Building the Kantorovich potential of four dipoles on 13 sites of a triangular lattice

A finite lattice model has four dipoles, at most one per site. Along two unit vectors at 60°, the sites are A (1,0), B (3,0), C (4,0), D (0,1), E (1,1), F (2,1), G (3,1), H (0,2), J (1,2), K (2,2), L (3,2), M (1,3), P (2,3):

   A   B C
  D E F G
   H J K L
      M P

The dipolar pair energy 400/r³ is rounded to w = 400, 77, 50, 22, 15, 10, 9 at squared distances r² = 1, 3, 4, 7, 9, 12, 13. The mean occupations are ρ = A 0.2, B 0.5, C 0.1, D 0.35, E 0.3, F 0.5, G 0.5, H 0.2, J 0.2, K 0.2, L 0.35, M 0.35, P 0.25. A plan is a mixture of configurations (lists of occupied sites) with these means, and V is the least mean repulsion of any plan. No quantum state with these occupations has less.

The pair energies are
   B   C   D   E   F   G   H   J   K   L   M   P
A 50  15 400 400  77  22  77  50  22  10  15   9
B    400  22  77 400 400  22  50  77  50  22  22
C          9  22  77 400  10  22  50  77  15  22
D            400  50  15 400  77  22   9  22  10
E                400  50 400 400  77  22  50  22
F                    400  77 400 400  77  77  50
G                         22  77 400 400  50  77
H                            400  50  15  77  22
J                                400  50 400  77
K                                    400 400 400
L                                         77 400
M                                            400

Given any potential u on the sites, call a configuration's repulsion minus its sum of u its net energy. If c is the lowest of the 715 net energies, averaging gives V ≥ c + Σ u_i ρ_i. Start from the Hartree potential Σ_{j≠i} w_ij ρ_j, rounded: u = A 377, B 541, C 505, D 358, E 692, F 802, G 741, H 465, J 759, K 949, L 503, M 404, P 468. The lowest is ACHK, with c = 224 − 377 − 505 − 465 − 949 = −2072, so V ≥ −2072 + 2369.85 = 297.85.

If every lowest configuration has at most k dipoles in a set S, but ρ(S) > k, raising u on S by δ gains δ(ρ(S) − k), until a fuller configuration ties. Each step scans many sets for an S with a large gain. It lists the configurations that are lowest, then one that ties with them soonest and its present net energy.
1. S = BDGLM has ρ = 2.05 but gets none from ACHK. ABHK has 1 there, at 298 − 377 − 541 − 465 − 949 = −2034, so δ = 38. Now u = (377, 579, 505, 396, 692, 802, 779, 465, 759, 949, 541, 442, 468), c = −2072, V ≥ 375.75.
2. S = BFGM has ρ = 1.85 but gets at most 1 from ABHK, ACHK. BEKM has 2 there, at 703 − 579 − 692 − 949 − 442 = −1959, so δ = 113. Now u = (377, 692, 505, 396, 692, 915, 892, 465, 759, 949, 541, 555, 468), c = −2185, V ≥ 471.8.
3. S = ABDFGL has ρ = 2.4 but gets at most 2 from ABHK, BEKM. DFGM has 3 there, at 614 − 396 − 915 − 892 − 555 = −2144, so δ = 41. Now u = (418, 733, 505, 437, 692, 956, 933, 465, 759, 949, 582, 555, 468), c = −2267, V ≥ 488.2.
4. S = BFP has ρ = 1.25 but gets 1 from ABHK, DFGM. DFGP has 2 there, at 602 − 437 − 956 − 933 − 468 = −2192, so δ = 75. Now u = (418, 808, 505, 437, 692, 1031, 933, 465, 759, 949, 582, 555, 543), c = −2342, V ≥ 506.95.
5. S = CEFHJ has ρ = 1.3 but gets 1 from ABHK, DFGM, DFGP. FGHP has 2 there, at 648 − 1031 − 933 − 465 − 543 = −2324, so δ = 18. Now u = (418, 808, 523, 437, 710, 1049, 933, 483, 777, 949, 582, 555, 543), c = −2360, V ≥ 512.35.
6. S = ABCFGL has ρ = 2.15 but gets 2 from ABHK, DFGM, DFGP, FGHP. ABJL has 3 there, at 260 − 418 − 808 − 777 − 582 = −2325, so δ = 35. Now u = (453, 843, 558, 437, 710, 1084, 968, 483, 777, 949, 617, 555, 543), c = −2430, V ≥ 517.6.
7. S = EFJK has ρ = 1.2 but gets 1 from ABHK, ABJL, DFGM, DFGP, FGHP. CDFK has 2 there, at 608 − 558 − 437 − 1084 − 949 = −2420, so δ = 10. Now u = (453, 843, 558, 437, 720, 1094, 968, 483, 787, 959, 617, 555, 543), c = −2440, V ≥ 519.6.
8. S = E has ρ = 0.3 but gets none from ABHK, ABJL, CDFK, DFGM, DFGP, FGHP. BEGM has 1 there, at 649 − 843 − 720 − 968 − 555 = −2437, so δ = 3. Now u = (453, 843, 558, 437, 723, 1094, 968, 483, 787, 959, 617, 555, 543), c = −2440, V ≥ 520.5.
9. S = DEHJ has ρ = 1.05 but gets 1 from ABHK, ABJL, BEGM, BELM, CDFK, DFGM, DFGP, FGHP. BDJL has 2 there, at 258 − 843 − 437 − 787 − 617 = −2426, so δ = 14. Now u = (453, 843, 558, 451, 737, 1094, 968, 497, 801, 959, 617, 555, 543), c = −2454, V ≥ 521.2.
10. S = GKL has ρ = 1.05 but gets 1 from ABHK, ABJL, BDJL, BEGM, BELM, CDFK, DFGM, DFGP, FGHP. BEKL has 2 there, at 703 − 843 − 737 − 959 − 617 = −2453, so δ = 1. Now u = (453, 843, 558, 451, 737, 1094, 969, 497, 801, 960, 618, 555, 543), c = −2455, V ≥ 521.25.

No set is short now, yet the lowest configurations still can't be mixed into ρ. Maximizing over all potentials at once, a linear program, gives u = (511, 842, 511, 509, 900, 1198, 922, 555, 906, 960, 571, 555, 543), c = −2570 and V ≥ 526.5. Its lowest configurations do yield a plan, which attains that bound:
probability | configuration | repulsion | sum of u
0.15 | ABJL | 50 + 50 + 10 + 50 + 50 + 50 = 260 | 2830
0.15 | DFGM | 50 + 15 + 22 + 400 + 77 + 50 = 614 | 3184
0.15 | FGHP | 400 + 77 + 50 + 22 + 77 + 22 = 648 | 3218
0.1 | BEGM | 77 + 400 + 22 + 50 + 50 + 50 = 649 | 3219
0.1 | BELM | 77 + 50 + 22 + 22 + 50 + 77 = 298 | 2868
0.1 | CDFK | 9 + 77 + 50 + 50 + 22 + 400 = 608 | 3178
0.1 | DFGP | 50 + 15 + 10 + 400 + 50 + 77 = 602 | 3172
0.05 | ABHK | 50 + 77 + 22 + 22 + 77 + 50 = 298 | 2868
0.05 | BEJL | 77 + 50 + 50 + 400 + 22 + 50 = 649 | 3219
0.05 | BEKL | 77 + 77 + 50 + 77 + 22 + 400 = 703 | 3273
Hence V = 0.15·260 + 0.15·614 + 0.15·648 + 0.1·649 + 0.1·298 + 0.1·608 + 0.1·602 + 0.05·298 + 0.05·649 + 0.05·703 = 526.5, which is 658.55 below the mean field, Σ_{i<j} w_ij ρ_i ρ_j = 1185.05. Relative to that 658.55, the gap was 35% initially, 8.3% after step 2, 2.1% after step 5, 0.91% after step 8 and 0.80% after step 10.

Other starting points would have given:
trial potential | u, rounded | lowest | V ≥ | gap
zero | 0, 0, 0, 0, 0, 0, 0, 0, 0, 0, 0, 0, 0 | ACHP | 155 | 56%
the Fermi–Amaldi potential, 3/4 of Σ_{j≠i} w_ij ρ_j | 283, 406, 379, 268, 519, 602, 556, 348, 570, 712, 377, 303, 351 | ACHK | 279.75 | 37%
the potential of ρ less the one unit of charge nearest the site (its own first) | 105, 341, 145, 98, 412, 602, 541, 145, 439, 629, 243, 144, 168 | AGJP | 414.45 | 17%